Boundary terms in a cluster bound for the spinless t–V model on the diamond chain at n = 1/2

Spinless fermions move on an infinite one-dimensional lattice with sites A, B and C in each cell. Each cell's bonds, with the far end's cell offset in brackets, are A–B, A–C, B–A(1), C–A(1). Coordination numbers are 4 for A, and 2 for B and C.

  H = Σ_bonds [−t T_ij + V q_i q_j],

with T_ij = c†_i c_j + h.c. and q_i = n_i − ½. Here t = 1 and V = 6. There are n = 1/2 fermions per site, or 3/2 per cell, and e is the ground-state energy per site.

Take the cluster A0 B0 C0 A1 B1 C1 A2 B2 C2, with sites numbered 1 to 9 in that order. Sites are named by position, so B1 is site B of cell 1. Which equalities between the means of equivalent operators raise its lower bound on e most, starting from equal weights?

Bounds are rounded outwards (lower ones down, upper ones up). Gaps and percentages come from the printed numbers.

Averaging a ground state over the lattice's symmetries keeps its energy and gives equivalent terms equal means. The equivalent sites are B ~ C. So if a cluster operator h has the same total coefficient, for each type of term, as one cell of H, then 3e = ⟨h⟩, which is at least the lowest level λ of h over all sectors of particle number. Particle–hole symmetry makes a chemical potential unnecessary. A cluster's means refer to the lowest state of h, or to a mixture if there are several. The cluster has the bonds 12 13 24 34 45 46 57 67 78 79. Equal weights give
  h = −0.4(T_12 + T_13 + T_24 + T_34 + T_45 + T_46 + T_57 + T_67 + T_78 + T_79) + 2.4(q_1 q_2 + q_1 q_3 + q_2 q_4 + q_3 q_4 + q_4 q_5 + q_4 q_6 + q_5 q_7 + q_6 q_7 + q_7 q_8 + q_7 q_9),
and e ≥ −2.134686. The largest sector has 126 states. Some of the means that should agree are (uncertified)
  T_12 0.296, T_24 0.148, T_45 0.162, T_57 0.153, T_78 0.209.

Upper bounds come from trial states. Uncorrelated sites, filled at random, have energy 0. A Hartree–Fock state in a quadrupled cell (densities that differ by up to 0.92 on equivalent sites) gives e ≤ −1.326038. Matrix-product states of bond dimension 16, 40 and 100 give e ≤ −1.295704, −1.332665 and −1.349280. Large domains of trial states with densities 1/3 and 2/3 give e ≤ −2.107715. A gap is the distance from a lower bound to −2.107715, relative to the energy 2.107715 gained over the uncorrelated sites.

If operators F and G are equivalent in the lattice, a multiple of F − G may be added to h, and the best one forces ⟨F⟩ = ⟨G⟩. Below, operators are averaged over the permutations generated by (8 9), (5 6) and (2 3). For the five types of operator whose means disagree most, among simple ones on up to three orbitals, imposing just the most violated relation gives
  T_12 − T_24, with mean 0.148: e ≥ −2.128001;
  q_4 T_23 − q_1 T_23, with mean 0.033: e ≥ −2.128384;
  q_8 q_9 − q_2 q_3, with mean 0.018: e ≥ −2.129766;
  q_2 T_89 − q_8 T_23, with mean 0.018: e ≥ −2.129766;
  q_5 T_89 − q_5 T_23, with mean 0.017: e ≥ −2.129913.
Each step below makes such trials and keeps the best, reoptimizing all coefficients. An arrow is a translation, and ~ another symmetry.
step | F | G | their sites | ⟨F⟩, ⟨G⟩ before | both after | lower bound | its rise as a share of the starting gap
1 | T_12 | T_24 | A0 B0 ~ B0 A1 | 0.296, 0.148 | 0.202 | −2.128001 | 25%
2 | q_2 q_7 | q_1 q_5 | B0 A2 ~ A0 B1 | −0.223, −0.233 | −0.231 | −2.119383 | 32%
3 | q_8 q_9 | q_2 q_3 | B2 C2 → B0 C0 | 0.245, 0.229 | 0.237 | −2.110700 | 32%
4 | T_45 | T_57 | A1 B1 ~ B1 A2 | 0.203, 0.126 | 0.156 | −2.108322 | 8.8%
5 | q_5 T_89 | q_5 T_23 | B1 B2 C2 ~ B1 B0 C0 | 0.0002, −0.013 | −0.013 | −2.108066 | 0.9%
6 | T_78 | T_45 | A2 B2 → A1 B1 | 0.160, 0.156 | 0.157 | −2.108059 | 0.03%

At step 2 the largest mismatch, 0.054 between T_78 and T_57, would have gained 0.001078, against 0.008618 for the one kept. Steps 2, 3 and 5 bring in operators that h did not contain. Rounded to three decimals, the final certificate adds to h
  0.392(T_12 − T_24) + 4.856(q_2 q_7 − q_1 q_5) + 1.724(q_8 q_9 − q_2 q_3) + 0.192(T_45 − T_57) + 0.716(q_5 T_89 − q_5 T_23) + 0.011(T_78 − T_45).
With 0, 1, 2, … fermions the lowest levels are about 6.00, −1.37, −6.324, −6.324, −6.324, −6.324, −6.324, −6.324, −1.37, 6.00. The proved minimum gives e ≥ −6.324308/3 ≥ −2.108103. A separate certificate, not shown, has less rounded coefficients, and its own minimum over all particle numbers gives −2.108059.

Optimizing the weights of H's terms imposes 8 relations and gives −2.108124. Whole families add to that:
family | more relations | lower bound | share of that gap closed
+ q_k T_ij | 36 | −2.107802 | 79%
+ q_i q_j | 7 | −2.107844 | 68%
+ T_ij | 2 | −2.108102 | 5.4%
+ the families on up to two orbitals together | 9 | −2.107834 | 71%
+ the families on up to three orbitals together | 45 | −2.107801 | 79%
The single families' largest mismatches at the optimized weights are q_2 T_89 −0.0003 against q_8 T_23 −0.013; q_8 q_9 0.2373 against q_5 q_6 0.2369; T_48 −0.004 against T_15 −0.010.
The last row took 0.6 s from a warm start, and the six chosen relations reach 99.0% of its gain over their starting point.

Result: −2.107801 ≤ e ≤ −2.107715, a gap of 0.0041%. The lower bound comes from adding the families on up to three orbitals together, by a separate certificate that is not shown. The best single-domain mean-field energy found, −1.326038, is too high by 0.781677 to 0.781763.